Closed-form bounds for a 16-site piece of the square lattice in the Hubbard model

The sites, with one orbital each, lie on a square grid:

 1   2       3   4
 5   6   7   8   9
10  11      12  13
    14  15  16

The 20 nearest-neighbour bonds are 1–2, 3–4, 5–6–7–8–9, 10–11, 12–13, 14–15–16, 1–5, 2–6, 3–8, 4–9, 5–10, 6–11, 8–12, 9–13, 11–14 and 12–16. The Hamiltonian is H = −t Σ hᵢⱼ + U Σ nᵢ↑nᵢ↓, where hᵢⱼ = Σσ (c†ᵢσ cⱼσ + h.c.) hops along a bond. Here t = 1 and U = 6, so energies are in units of t.

We bracket E₀, the lowest energy of this finite lattice model with 16 electrons, from the bond graph and its spectrum. Working figures are rounded, while bounds come from interval arithmetic.

Bounds are rounded outwards (lower ones down, upper ones up), and working figures to the nearest. Gaps and percentages come from the printed bounds.

The graph is bipartite, with the eight sites 1, 4, 6, 8, 10, 13, 14 and 16 on one sublattice and eight on the other, so by Lieb's theorem the ground state has spin 0. Its adjacency matrix A has two zero eigenvalues, and the others are ±x, where y = x² solves y⁷ − 20y⁶ + 148y⁵ − 512y⁴ + 892y³ − 788y² + 327y − 48 = 0. So x = 2.7113, 2.4737, 1.7023, 1.2523, 1, 0.8667 and 0.5591. Dropping the repulsion gives E₀ ≥ −2Σx ≥ −21.131.

Langer and Mattis's bound splits H − 24 by spin, into two copies of Tσ + 1.5Σsᵢ(nᵢσ − ½), where Tσ is one spin's hopping and sᵢ = 2nᵢ,−σ − 1 = ±1 is conserved. With s the diagonal matrix of those signs, each is at least −½tr√(A² + 2.25 − 1.5(As + sA)). Changing sign on one sublattice reverses only the last term, so by concavity it can be dropped:
E₀ ≥ 24 − tr√(A² + 2.25) ≈ 24 − 2(3.0986 + 2.8930 + 2.2689 + 1.9540 + 1.8028 + 1.7324 + 1.6008) − 2×1.5 = −9.7010, and the certified bound is E₀ ≥ −9.701.

Counting closed walks avoids the eigenvalues. From tr A² = 40, Jensen's inequality gives E₀ ≥ 24 − 16√(5/2 + 2.25) ≥ −10.872. The graph has 20 bonds, 34 two-bond paths, 56 three-bond paths, 12 three-armed stars, four 4-cycles, 14 tailed 4-cycles and two 6-cycles, so tr A⁴ = 2×20 + 4×34 + 8×4 = 208 and tr A⁶ = 2×20 + 12×34 + 6×56 + 12×12 + 48×4 + 12×14 + 12×2 = 1312. The Gauss rule with these moments of y = x² has nodes at the roots of 3y² − 22y + 16, 0.81867 and 6.51467, with weights 11.27715 and 4.72285. It can only overestimate √(y + 2.25), whose fourth derivative is negative, so E₀ ≥ −9.737, which recovers 97% of the 1.171 that Jensen lost.

For upper bounds, let the two spins fill the negative levels of −A with opposite staggered potentials ±Δ. At Δ = 2.6, with ω = √(x² + Δ²), each eigenvalue ±x contributes −x²/ω to the hopping energy and Δ/ω to the total staggered moment.

x | eigenvalues | ω | x²/ω | Δ/ω
2.7113 | 2 | 3.7565 | 1.9569 | 0.6921
2.4737 | 2 | 3.5888 | 1.7051 | 0.7245
1.7023 | 2 | 3.1077 | 0.9325 | 0.8366
1.2523 | 2 | 2.8859 | 0.5434 | 0.9009
1.0000 | 2 | 2.7857 | 0.3590 | 0.9333
0.8667 | 2 | 2.7407 | 0.2741 | 0.9487
0.5591 | 2 | 2.6594 | 0.1175 | 0.9777
0.0000 | 2 | 2.6000 | 0.0000 | 1.0000

The hopping energy is −11.7770, and the moment per site is m = 0.87673. Each site's double occupancy is (1 − mᵢ²)/4, and uneven moments only lower the total, so this spin-density wave's repulsion is at most 24(1 − m²) ≈ 5.5523, and E₀ ≤ −6.224. A self-consistent unrestricted determinant reaches −6.243, with |n↑ − n↓| = 0.90 (1, 2, 3, 4, 7, 10, 13), 0.89 (14, 15, 16), 0.86 (5, 9), 0.85 (11, 12) and 0.82 (6, 8) on the sites in brackets.

A product of singlets puts the two-electron ground state on 1–2, 3–4, 5–10, 6–11, 7–8, 9–13, 12–16 and 14–15 (3 − √13 = −0.6056 each). The other 12 bonds average to zero, so E₀ ≤ −4.844.

With the unrestricted determinant, −9.701 ≤ E₀ ≤ −6.243, a gap of 55% of that state's binding energy from separate sites. Redoing the closed-form constructions at other U gives:

U | E₀ ≥ | ≤ spin-density wave | ≤ product of singlets | gap to the best of these
0.5 | −19.476 | −19.168 | −14.124 | 1.6%
1 | −18.004 | −17.231 | −12.492 | 4.5%
2 | −15.545 | −13.577 | −9.888 | 14%
4 | −12.037 | −8.701 | −6.627 | 38%
8 | −8.058 | −4.803 | −3.777 | 68%
16 | −4.658 | −2.474 | −1.969 | 88%